Bounds on ground-state correlations in the infinite-U Hubbard model on the pyrochlore lattice at n = 3/4

Spin-½ electrons move on an infinite three-dimensional lattice with sites A, B, C and D in each cell, and the operators c are projected so that no site is doubly occupied. Each cell's bonds, with the far end's cell offset in brackets, are A–B, A–C, A–D, B–C, B–D, C–D, B–A(1,0,0), C–A(0,1,0), D–A(0,0,1), B–D(1,0,−1), B–C(1,−1,0), C–D(0,1,−1). Each site has six bonds.

  H = −Σ_bonds t T_ij,

with T_ij = Σ_σ (c†_iσ c_jσ + h.c.) and n_i = n_i↑ + n_i↓. Here t = −1. There are n = 3/4 electrons per site, or 3 per cell, and e is the ground-state energy per site. What can be proved about ⟨S(A000)·S(B000)⟩ and ⟨T(A000,B000)⟩, with S_i the spin at i, and about other local means, in any ground state averaged over the translations and point symmetries of H? Sites are named by position, so B100 is site B of cell (1,0,0).

Bounds and proved ranges are rounded outwards (lower ends down, upper ends up), and a tiny safety margin can shift even round values. Percentages and ratios come from the printed numbers.

Averaging also over spin rotations changes none of the means bounded here. The state's expectation values (moments) have the given density, and obey four more kinds of constraint. Minimizing and maximizing a mean over all symmetric moments that do so is a semidefinite program, whose dual certifies the range.

Positivity: ⟨O†O⟩ ≥ 0 for every O on one bond, and for all linear combinations of the following. Operators are taken from windows: those of radius 0 to 2, counted in bonds, around the sites A000 B000 C000 hold 3, 13 and 43 sites. The largest supplies c_i. That of radius 1 supplies S_i; n_i; c†_i c_j; c_i c_j; ñ_i c_j; S_i c_j; S_i S_j. Here a pair i, j is a bond; ñ_i = n_i − 2/3. Adjoints and all spin components are included. Positivity is also imposed for all O on the sites A000 B000 C000 D000 A001. These involve 840 moments and give e ≥ −1.0046.

Energy: a ground state lies below every trial state. Uncorrelated sites, filled at random, have energy 0. A Fermi sea with one fixed spin direction on each site (a net spin of 0.38 per site) gives e ≤ −0.9486. Separate rods holding 17/24 of the bonds, in matrix-product states of bond dimension 50, give e ≤ −0.8191. So the moments' energy is held below −0.9486.

Stationarity: ⟨[H, O]⟩ = 0 for every number-conserving O. A search among O of low degree gave five independent equations with no new moments.

Stability: the state is a ground state of H − μN for some chemical potential μ, so ⟨O†[H − μN, O]⟩ ≥ 0. This is imposed for linear combinations of one-site operators from the window of radius 1. Since μ is unknown, they have to conserve N. For Hermitian O it is the sum rule ⟨[O, [H, O]]⟩ ≥ 0:
  O = n(A000) gives −6⟨T(A000,B000)⟩ ≥ 0.

The table has the proved ranges as constraints are added, and then as some are weakened again.
constraints | ⟨S(A000)·S(B000)⟩ | ⟨T(A000,B000)⟩ | seconds
single bonds and energy | −0.444 to 0.148 | −0.5001 to −0.3161 | <0.1
positivity and energy | 0.004 to 0.140 | −0.3349 to −0.3161 | 10
+ stationarity | 0.004 to 0.140 | −0.3349 to −0.3161 | 9
+ stability | 0.004 to 0.140 | −0.3349 to −0.3161 | 11
no energy ceiling | −0.145 to 0.188 | −0.3349 to 0.0001 | 9
no energy ceiling and no stability | −0.145 to 0.188 | −0.3349 to 0.3209 | 10
For ⟨S(A000)·S(B000)⟩, stationarity leaves the range as it is. With no ceiling it is 2.4 times as wide. For ⟨T(A000,B000)⟩, stationarity leaves the range as it is. With no ceiling it is 18 times as wide, and there stability cuts 49% of the range.

With all constraints, the proved ranges are these, beside uncertified values.
mean | bonds apart | proved range | best trial state
⟨T(A000,B000)⟩ | 1 | −0.3349 to −0.3161 | −0.3162
⟨T(B000,A010)⟩ | 2 | −0.115 to 0.120 | −0.041
⟨T(A000,A010)⟩ | 2 | −0.185 to 0.181 | −0.051
⟨S(A000)·S(B000)⟩ | 1 | 0.004 to 0.140 | 0.134
⟨S(A000)·S(A010)⟩ | 2 | −0.362 to 0.155 | 0.140
⟨S(B000)·S(A010)⟩ | 2 | −0.247 to 0.150 | 0.141
⟨n(A000) n(B000)⟩ | 1 | 0.523 to 0.559 | 0.537
⟨n(B000) n(A010)⟩ | 2 | 0.526 to 0.602 | 0.562
⟨n(A000) n(A010)⟩ | 2 | 0.509 to 0.624 | 0.562

The sign of the spin correlation is ferromagnetic for ⟨S(A000)·S(B000)⟩, and left open for ⟨S(A000)·S(A010)⟩ and ⟨S(B000)·S(A010)⟩. The energy itself is known to 5.9% of the 0.9486 gained over the uncorrelated sites: −1.0046 ≤ e ≤ −0.9486.